Nucleation of superconductivity at a surface in a reversing magnetic field

The linearized Ginzburg–Landau operator H = −∂²/∂x² + (−i∂/∂y − A(x))² acts in the continuum half-plane, with ∂ψ/∂x = 0 at x = 0. The field B = A′ is −1 for 0 < x < 1 and 1 for x > 1, and A(0) = 0. Enclose E, the bottom of the spectrum.

Bounds are rounded outwards (lower ones down, upper ones up), and the least values of G and the parabolas' minima are rounded down. Gaps come from the printed numbers.

Here A = −x and x − 2 in turn. For ψ = e^(iky)f(x), the potential for f is (A − k)², with lowest level E(k).

From above, take f = 63 − 4x − 4x² on 0 < x < 3.5, and 0 elsewhere.
x | ∫f² | ∫f′² | ∫Af² | ∫A²f²
0 to 1 | 53483/15 | 208/3 | −51107/30 | 116237/105
1 to 3.5 | 18875/6 | 3880/3 | −22375/24 | 185375/168
The best k is ⟨A⟩ ≈ −0.3927, with energy 0.2030 + 0.3294 − 0.1542, so E ≤ 0.379.

At k = −0.4, for any continuous F, expanding ∫(f′ + Ff)² ≥ 0 bounds E(k) by the least of G = F′ − F² + (A + 0.4)².
x | F | G | least
0 to 0.25 | 0.24x | 0.4 − 0.8x + 0.9424x² | 0.258
0.25 to 0.5 | −0.01 + 0.28x | 0.4399 − 0.7944x + 0.9216x² | 0.268
0.5 to 0.75 | −0.01 + 0.28x | 0.4399 − 0.7944x + 0.9216x² | 0.273
0.75 to 1 | 0.05 + 0.2x | 0.3575 − 0.82x + 0.96x² | 0.282
1 to 1.25 | 0.01 + 0.24x | 2.7999 − 3.2048x + 0.9424x² | 0.266
1.25 to 1.5 | −0.24 + 0.44x | 2.9424 − 2.9888x + 0.8064x² | 0.273
1.5 to 1.75 | −0.42 + 0.56x | 2.9436 − 2.7296x + 0.6864x² | 0.268
1.75 to 2 | −0.49 + 0.6x | 2.9199 − 2.612x + 0.64x² | 0.255
2 to 2.25 | −0.49 + 0.6x | 2.9199 − 2.612x + 0.64x² | 0.254
2.25 to 2.5 | −0.49 + 0.6x | 2.9199 − 2.612x + 0.64x² | 0.282
above 2.5 | −1.24 + 0.9x | 1.9224 − 0.968x + 0.19x² | 0.689
The boundary term has the right sign, as F(0) = 0 ≥ 0, so E(−0.4) ≥ 0.254, against an uncertified estimate of 0.339.

Outside −3.5 ≤ k ≤ 2.5, |A − k| ≥ 2.5 for 0 ≤ x ≤ 1. Any zero of A − k then has 2.5 magnetic lengths of uniform field on each side. Cut out with Neumann ends, that oscillator starts above 0.98|B|, and the potential is higher everywhere else, so E(k) ≥ 0.98. In between, E(k) − k² is a minimum of functions linear in k, so it's concave and lies above its chords. Fine step potentials bound E(k) at each node:
k | E(k) ≥ | parabola below E back to the last node (rounded) | its minimum
−3.5 | 9.083 | – | –
−0.7 | 0.397 | k² + 1.0979k + 0.6755 | 0.397 at −0.7
−0.4 | 0.338 | k² + 0.9033k + 0.5393 | 0.335 at −0.45
0 | 0.487 | k² + 0.7725k + 0.4870 | 0.337 at −0.39
1.1 | 0.992 | k² − 0.6409k + 0.4870 | 0.384 at 0.32
2.5 | 0.999 | k² − 3.5950k + 3.7365 | 0.505 at 1.80
The weakest stretch, −0.7 to −0.4, gives E ≥ 0.335.

Finite elements at k = −0.437 give E ≤ 0.337618. Adding nodes where the bound is weakest, with each E(k) bounded to five places:
nodes | weakest k | lower | gap/max abs(B) | seconds
2 | 0.17 | −4.5 | 4.8 | 0.4
4 | −0.52 | 0.21 | 0.13 | 0.6
7 | −0.44 | 0.33744 | 1.8e-4 | 1
8 | −0.43 | 0.337545 | 7.3e-5 | 1
With 8 nodes, the parabolas stay above the unrounded upper bound outside [−0.46, −0.4], so any minimizing k lies there.

At k = −0.437, ⟨x⟩ ≈ 0.96, ⟨(A − k)²⟩ ≈ 0.145 and E″ ≈ 1.7, and the regions hold 0.5807 and 0.4193 of the state (uncertified). The band dips at least 0.662 below the bulk Landau level 1.